Stark shift of trichloromethanol at 8 kV/cm

Treat trichloromethanol (SMILES OC(Cl)(Cl)Cl) as a rigid rotor with principal axes a, b and c, ignoring nuclear spin. Its calculated dipole (B3LYP/def2-SVPD) is 1.01 D along the a axis and 1.12 D along the c axis. With no angular momentum about the field, a state is a function of the field's direction n = (x, y, z) in the frame (a, b, c). In GHz, with its rounded rotational constants, a coupling of 0.5034 per D·kV/cm and L = −i n×∇ on the unit sphere,

H = 2.413 L_x² + 2.388 L_y² + 1.67 L_z² − 4.07x − 4.51z.

Bound its lowest eigenvalue E, and how well 8 kV/cm orients the dipole. All claims are about this model, not about experiment.

Bounds, including derived ones and any figure marked "at least", are rounded outwards (lower ones down, upper ones up), and the field term's minimum is rounded down. Gaps and percentages come from the printed bounds.

The field term alone gives E ≥ −6.07495. To use the kinetic energy, take Barta's bound E ≥ min Hψ/ψ with ψ = exp(k·n). The linear part of this local energy is (4.058k_x − 4.07)x + (4.801k_z − 4.51)z, when k_y = 0, and the rest is −2.413(n×k)_x² − 2.388(n×k)_y² − 1.67(n×k)_z². Cancelling the linear part, with k ≈ (1, 0, 0.939), proves E ≥ −4.51. The better choice k = (0.62, 0, 0.617) has

Hψ/ψ ≈ −1.554x − 1.5478z − 0.9091x² + 1.827xz − 1.5606y² − 0.9179z².

Add 1.828(x² + y² + z² − 1), which is zero, and complete the squares:

0.9189(x + 0.9941z − 0.8456)² + 0.2674y² + 0.001925(z − 0.751)² − 2.4861.

Done in exact fractions, this gives E ≥ −2.487.

From above, k = (0.75, 0, 0.73) has |⟨n⟩| = coth 2|k| − 1/(2|k|) = 0.553138, with |k| = 1.04661, and energy (0.553138/1.04661)(2.029·0.75² + 2.4005·0.73² − 4.07·0.75 − 4.51·0.73). Hence E ≤ −2.073.

For a convergent ladder, keep the spherical harmonics up to J, and within the rest replace the field term by its minimum, about −6.07495. That lowers H and leaves only shell J + 1 coupled; higher shells lie above 1.67(J + 2)(J + 3) − 6.07495. At J = 0 the coupled levels solve E = −4.07²/[3(−2.017 − E)] − 4.51²/[3(−1.274 − E)], the rest of shell 1 lies at −1.992, and the bound is the least of all these.

J | lower | Ritz (upper) | gap/|E| | time
0 | −4.5 | 0 | 215% | 5 ms
1 | −2.20 | −1.92 | 13% | 5 ms
2 | −2.0926 | −2.0878 | 0.23% | 8 ms
3 | −2.091516 | −2.091484 | 0.0015% | 6 ms
4 | −2.0915114 | −2.0915112 | 9.6×10⁻⁶% | 8 ms

So the exponentials miss E by 19% from below and 0.89% from above, and the ladder passes them at J = 1 and J = 2. Second-order perturbation theory, −(4.07²/4.058 + 4.51²/4.801)/3 = −2.773, is too low by at least 0.68. Harmonic libration about the field, with quanta 5.027 and 5.386, gives half their sum less 6.07495, or −0.868, too high by at least 1.2. Taken alone, the dipole along a gives [−1.1371, −1.1370] and the dipole along c gives [−1.2002, −1.2001]; their sum is too low by at least 0.24.

E is concave in the field, and its slope against the relative field is −√(4.07² + 4.51²)⟨cos⟩, for the angle between dipole and field. At 7.92 and 8.08 kV/cm it is at least −2.05764 and −2.12553, against at most −2.09151 midway. So (−2.05764 + 2.09151)/0.01 ≤ √(4.07² + 4.51²)⟨cos⟩ ≤ (−2.09151 + 2.12553)/0.01, and for trichloromethanol ⟨cos⟩ lies in [0.5575, 0.5601]. The last Ritz state has ⟨n⟩ = (0.401, 0, 0.391), uncertified, for a dipole along (0.67, 0, 0.742). The next eigenvalue of this H, 4.058 above E without a field, lies in [3.256175, 3.256178] by the last row's matrices, which is 5.34768 to 5.34769 above it.

Gaps and ratios use the printed bounds unless stated. Intermediate decimals and uncertified values are each rounded from full precision. The comparisons with E use the table's best bounds, which are tighter than the worked exponentials'.